The best constant in an uncertainty relation for ⟨r⁸⟩

(a) For a particle in three dimensions and ħ = 1, let K be the infimum of ⟨p²⟩⟨r⁸⟩^(1/4). Enclose K, and compare it with Heisenberg's 9/4 for ⟨p²⟩⟨r²⟩.
(b) For a particle in three dimensions and ħ = 1, let K be the infimum of ⟨p²⟩⟨r⁸⟩^(1/4) over states with angular momentum ℓ = 1. Enclose K, and compare it with Heisenberg's 25/4 for ⟨p²⟩⟨r²⟩.
(c) For a particle in three dimensions and ħ = 1, let K be the infimum of ⟨p²⟩⟨r⁸⟩^(1/4) over states with angular momentum ℓ = 3. Enclose K, and compare it with Heisenberg's 81/4 for ⟨p²⟩⟨r²⟩.

Bounds are rounded outwards (lower ones down, upper ones up). Gaps and percentages come from the rounded numbers as printed.

(a) Dilating a state turns ⟨p²⟩ + ⟨r⁸⟩ into ⟨p²⟩/s² + s⁸⟨r⁸⟩. Minimizing over dilations shows that for H = p² + V, with V = r⁸, the lowest energy E₀ satisfies K = (4·5^(3/4)/25)E₀^(5/4). The ground state has no node, so work among radial states. Here ∇²ψ = ψ″ + 2ψ′/r, with weight r².

For real W(r), integrating ‖ψ′ + Wψ‖² by parts gives H = A†A + U, with A = d/dr + W and U = V + div W − W², where div W = W′ + 2W/r (it is enough to treat ψ that vanish near r = 0). As A†A ≥ 0, E₀ ≥ inf U, and a number lies under U if the difference can be written with no negative term.

With W = ar, U = r⁸ − a²r² + 3a, and inf U is largest near a = 1.68. For W = 2r,
  div W = 6 and W² = 4r²
  U = r⁸ − 4r² + 6
  U − 3 = r⁸ − 4r² + 3 = (r² − 1)²(r⁴ + 2r² + 3) ≥ 0
so E₀ ≥ 3. Hence K ≥ (4·5^(3/4)/25)(3)^(5/4) > 2.11.

Upper bound. The mean energy of any trial state is at least E₀. The state ψ = e^(−ar²/2) has ⟨rⁿ⁺²⟩/⟨rⁿ⟩ = (n + 3)/(2a), and kinetic energy 3a/2. So ⟨H⟩ = 3a/2 + 945/(16a⁴), which has a minimum near a = 2.75, and a = 3 gives E₀ ≤ 9/2 + 35/48 = 251/48 < 5.230.

A more flexible state does better. Take ψ = (1 + 4r²/3)φ with φ = e^(−2r²), so that ψ′/φ = −16r³/3 − 4r/3. Averaging over the normalized φ², ⟨rⁿ⁺²⟩/⟨rⁿ⟩ = (n + 3)/8, so ⟨r²⟩ = 3/8, ⟨r⁴⟩ = 15/64, ⟨r⁶⟩ = 105/512, ⟨r⁸⟩ = 945/4096, ⟨r¹⁰⟩ = 10395/32768 and ⟨r¹²⟩ = 135135/262144. Then
  norm = ⟨16r⁴/9 + 8r²/3 + 1⟩ = 5/12 + 1 + 1 = 29/12
  kinetic = ⟨256r⁶/9 + 128r⁴/9 + 16r²/9⟩ = 35/6 + 10/3 + 2/3 = 59/6
  potential = ⟨16r¹²/9 + 8r¹⁰/3 + r⁸⟩ = 15015/16384 + 3465/4096 + 945/4096 = 32655/16384
and E₀ ≤ (59/6 + 32655/16384)/(29/12) < 4.894. The same formula turns these into K ≤ (4·5^(3/4)/25)(5.230)^(5/4) < 4.24 and K ≤ (4·5^(3/4)/25)(4.894)^(5/4) < 3.90.

Power means grow with the power, so Heisenberg's relation gives K ≥ 9/4 = 2.25, which beats completing the square here.

So 2.25 ≤ K ≤ 3.90, a gap of 44% of K itself. Numerically (uncertified) K ≈ 3.757. On the same scale the lower bounds 2.11 and 2.25 miss it by 44% and 40%, and the upper bounds 4.24 and 3.90 by 13% and 3.8%.

(b) Minimizing over dilations shows that for H = p² + V, with V = r⁸, the lowest energy E₀ with angular momentum ℓ = 1 satisfies K = (4·5^(3/4)/25)E₀^(5/4). Writing ψ = rYf(r), with Y a spherical harmonic, makes f a radial function in 5 dimensions, with ∇²f = f″ + 4f′/r and weight r⁴.

For real W(r), integrating ‖f′ + Wf‖² by parts gives H = A†A + U, with A = d/dr + W and U = V + div W − W², where div W = W′ + 4W/r (it is enough to treat f that vanish near r = 0).

With W = ar, U = r⁸ − a²r² + 5a, and inf U is largest near a = 2.29. For W = 2r,
  div W = 10 and W² = 4r²
  U = r⁸ − 4r² + 10
  U − 7 = r⁸ − 4r² + 3 = (r² − 1)²(r⁴ + 2r² + 3) ≥ 0
so E₀ ≥ 7. Hence K ≥ (4·5^(3/4)/25)(7)^(5/4) > 6.09.

Upper bound. The state f = e^(−ar²/2) has ⟨rⁿ⁺²⟩/⟨rⁿ⟩ = (n + 5)/(2a), and kinetic energy 5a/2. So ⟨H⟩ = 5a/2 + 3465/(16a⁴), which has a minimum near a = 3.22, and a = 3 gives E₀ ≤ 15/2 + 385/144 = 1465/144 < 10.174.

A more flexible state does better. Take f = (1 + 3r²)φ with φ = e^(−9r²/4), so that f′/φ = 3r/2 − 27r³/2. Averaging over the normalized φ², ⟨rⁿ⁺²⟩/⟨rⁿ⟩ = (n + 5)/9, so ⟨r²⟩ = 5/9, ⟨r⁴⟩ = 35/81, ⟨r⁶⟩ = 35/81, ⟨r⁸⟩ = 385/729, ⟨r¹⁰⟩ = 5005/6561 and ⟨r¹²⟩ = 25025/19683. Then
  norm = ⟨9r⁴ + 6r² + 1⟩ = 35/9 + 10/3 + 1 = 74/9
  kinetic = ⟨729r⁶/4 − 81r⁴/2 + 9r²/4⟩ = 315/4 − 35/2 + 5/4 = 125/2
  potential = ⟨9r¹² + 6r¹⁰ + r⁸⟩ = 25025/2187 + 10010/2187 + 385/729 = 36190/2187
and E₀ ≤ (125/2 + 36190/2187)/(74/9) < 9.614. The same formula turns these into K ≤ (4·5^(3/4)/25)(10.174)^(5/4) < 9.73 and K ≤ (4·5^(3/4)/25)(9.614)^(5/4) < 9.06.

Power means grow with the power, so Heisenberg's relation gives K ≥ 25/4 = 6.25, which beats completing the square here.

So 6.25 ≤ K ≤ 9.06, a gap of 32% of K itself. Numerically (uncertified) K ≈ 8.875. On the same scale the lower bounds 6.09 and 6.25 miss it by 31% and 30%, and the upper bounds 9.73 and 9.06 by 9.6% and 2.1%.

(c) Minimizing over dilations shows that for H = p² + V, with V = r⁸, the lowest energy E₀ with angular momentum ℓ = 3 satisfies K = (4·5^(3/4)/25)E₀^(5/4). Writing ψ = r³Yf(r), with Y a spherical harmonic, makes f a radial function in 9 dimensions, with ∇²f = f″ + 8f′/r and weight r⁸.

For real W(r), integrating ‖f′ + Wf‖² by parts gives H = A†A + U, with A = d/dr + W and U = V + div W − W², where div W = W′ + 8W/r (it is enough to treat f that vanish near r = 0).

With W = ar, U = r⁸ − a²r² + 9a, and inf U is largest near a = 3.26. For W = 3r,
  div W = 27 and W² = 9r²
  U = r⁸ − 9r² + 27
  U − 363/20 = r⁸ − 9r² + 177/20 = (r⁴ − 7/4)² + (7/2)(r² − 9/7)² + 1/560 ≥ 0
so E₀ ≥ 363/20 > 18.1. Hence K ≥ (4·5^(3/4)/25)(363/20)^(5/4) > 20.0.

Upper bound. The state f = e^(−ar²/2) has ⟨rⁿ⁺²⟩/⟨rⁿ⟩ = (n + 9)/(2a), and kinetic energy 9a/2. So ⟨H⟩ = 9a/2 + 19305/(16a⁴), which has a minimum near a = 4.04, and a = 4 gives E₀ ≤ 18 + 19305/4096 = 93033/4096 < 22.714. The same formula turns that into K ≤ (4·5^(3/4)/25)(22.714)^(5/4) < 26.6.

Power means grow with the power, so Heisenberg's relation gives K ≥ 81/4 > 20.2, which beats completing the square here.

So 20.2 ≤ K ≤ 26.6, a gap of 25% of K itself. Numerically (uncertified) K ≈ 25.16. On the same scale the lower bounds 20.0 and 20.2 miss it by 21% and 20%, and the upper by 5.7%.